32 + 2 unequal charges on the sphere S³ with the logarithmic repulsion −ln r

34 classical particles lie on the unit sphere in ℝ⁴: 32 of kind A with charge q = 1 and 2 of kind B with charge q = 4. A pair at chord distance r has the energy qq′ times −ln r. Enclose the lowest total energy E₀.

Bounds are rounded outwards (lower ones down, upper ones up). Unless stated otherwise, gaps come from the printed bounds.

With t = x·y = 1 − r²/2, two unit charges have f(t) = −½ ln(2 − 2t). The zonal polynomials of S³ are P₁ = t, P₂ = (4t² − 1)/3, P₃ = 2t³ − t, P₄ = (16t⁴ − 12t² + 1)/5, … By the addition theorem, Σ_ij z_i z_j P_k(t_ij) ≥ 0 for any weights z.

First take z = q. Then any h = Σ c_k P_k ≤ f with c₁, c₂, … ≥ 0 gives E₀ ≥ [1600c₀ − 64h(1)]/2, as Σq = 40 and Σq² = 64. That is the Delsarte–Yudin problem for M = 25 equal particles. If their low multipoles vanished, a particle's partners would have Σ t^j = M⟨t^j⟩ − 1, with the uniform average ⟨t^j⟩, that is −1, 5.25, −1, 2.125, −1, 0.9531, … The best h of degree m touches f at the nodes t of their Gauss or Radau rule, with weights w, and proves 32 Σ w f. The table uses the unrounded t and w.
m | t (w) | f(t) | lower bound
1 | −1/24 (24) | −0.3670 | −281.9
2 | −1 (4.59), 0.185 (19.41) | −0.6931, −0.2444 | −253.6
3 | −0.542 (11.14), 0.392 (12.86) | −0.5631, −0.09775 | −241.03
4 | −1 (1.45), −0.362 (12.08), 0.460 (10.48) | −0.6931, −0.5011, −0.03829 | −238.60
5 | −0.801 (3.8), −0.233 (10.85), 0.488 (9.35) | −0.6407, −0.4511, −0.01178 | −238.03

A single h touches f at the same t for all pairs, whatever their charges. Instead give pairs of the kinds a and b their own h_ab = c_ab + Σ G_k[a, b] P_k ≤ f. If the matrices G_k are positive semidefinite, each multipole term T_k = ½ Σ_ij q_i q_j G_k[a_i, a_j] P_k(t_ij) is nonnegative, and E is a constant plus Σ_pairs qq′(f − h_ab) + Σ T_k. A certificate of degree 4, checked in interval arithmetic, is
h_AA = −0.26665 + 0.6171 P₁ + 0.2784 P₂ + 0.1335 P₃ + 0.0457 P₄
h_AB = −0.27573 + 0.5803 P₁ + 0.224 P₂ + 0.0777 P₃ + 0.0147 P₄
h_BB = −0.28744 + 0.5457 P₁ + 0.1803 P₂ + 0.0453 P₃ + 0.0048 P₄
The G_k pass an exact positivity test, with determinants 3.4×10⁻⁶, 2.0×10⁻⁵, 1.0×10⁻⁵, 3.3×10⁻⁶. The constant is qq′c_ab for each pair, less ½q² Σ_k G_k[a, a] for each particle:
E₀ ≥ 496 × (−0.26665) + 256 × (−0.27573) + 16 × (−0.28744) − 16 × 1.0747 − 16 × 0.7761 = −237.05712.

Semidefinite programs give the best certificates. The middle columns are the dual optimum's nearest shell with at least 0.05 partners, as t (partners), and are uncertified.
degree | A around A | A around B | B around B | lower bound | seconds
1 | −0.01 (31) | −0.094 (32) | −0.185 (1) | −281.5 | 0.05
2 | 0.233 (25.02) | 0.098 (25.9) | −0.054 (1) | −253.0 | 0.07
4 | 0.55 (12.43) | 0.247 (19.97) | 0.01 (0.36) | −237.00 | 0.1
5 | 0.603 (9.93) | 0.304 (15.83) | 0.03 (1) | −235.629 | 0.2
7 | 0.621 (9.01) | 0.332 (13.93) | 0.082 (1) | −235.279 | 0.2
12 | 0.624 (8.75) | 0.33 (15.01) | 0.078 (0.58) | −235.257 | 0.3
20 | 0.624 (8.74) | 0.33 (15.07) | 0.078 (0.54) | −235.257 | 0.8

The best of 800 numerical descents has its nearest pairs in these ranges (up to four in a row).
pairs | t (partners) | energy of all such pairs
A around A | 0.67 to 0.62 (6.75), 0.49 to 0.46 (2.25), 0.17 to 0.11 (3), 0.04 to 0.02 (3) | −142.962
A around B | 0.37 to 0.32 (16), −0.32 to −0.37 (16) | −81.071
B around B | −1 (1) | −11.090
So −235.257 ≤ E₀ ≤ −235.123. Relative to the correlation energy (the 43.12 saved over random positions), the gap is 6.7% with a single h of degree 5, and with matrices 108% at degree 1, 41% at 2, 4.4% at 4, 1.2% at 5, 0.36% at 7, 0.31% at 12 and 0.31% at 20.

From unrounded values, the last gap comes from f − h on AA pairs (54%), T₆ (27%), T₁₀ (11%), f − h on AB pairs (3%) and other terms, each no larger (5% in all). In the degree-20 certificate, the top eigenvectors of G₁, G₂, …, times the charges, weight a B 3.69, 2.96, 1.84, 0.5, −0.81, −2.07 times as much as an A, against the charge ratio 4.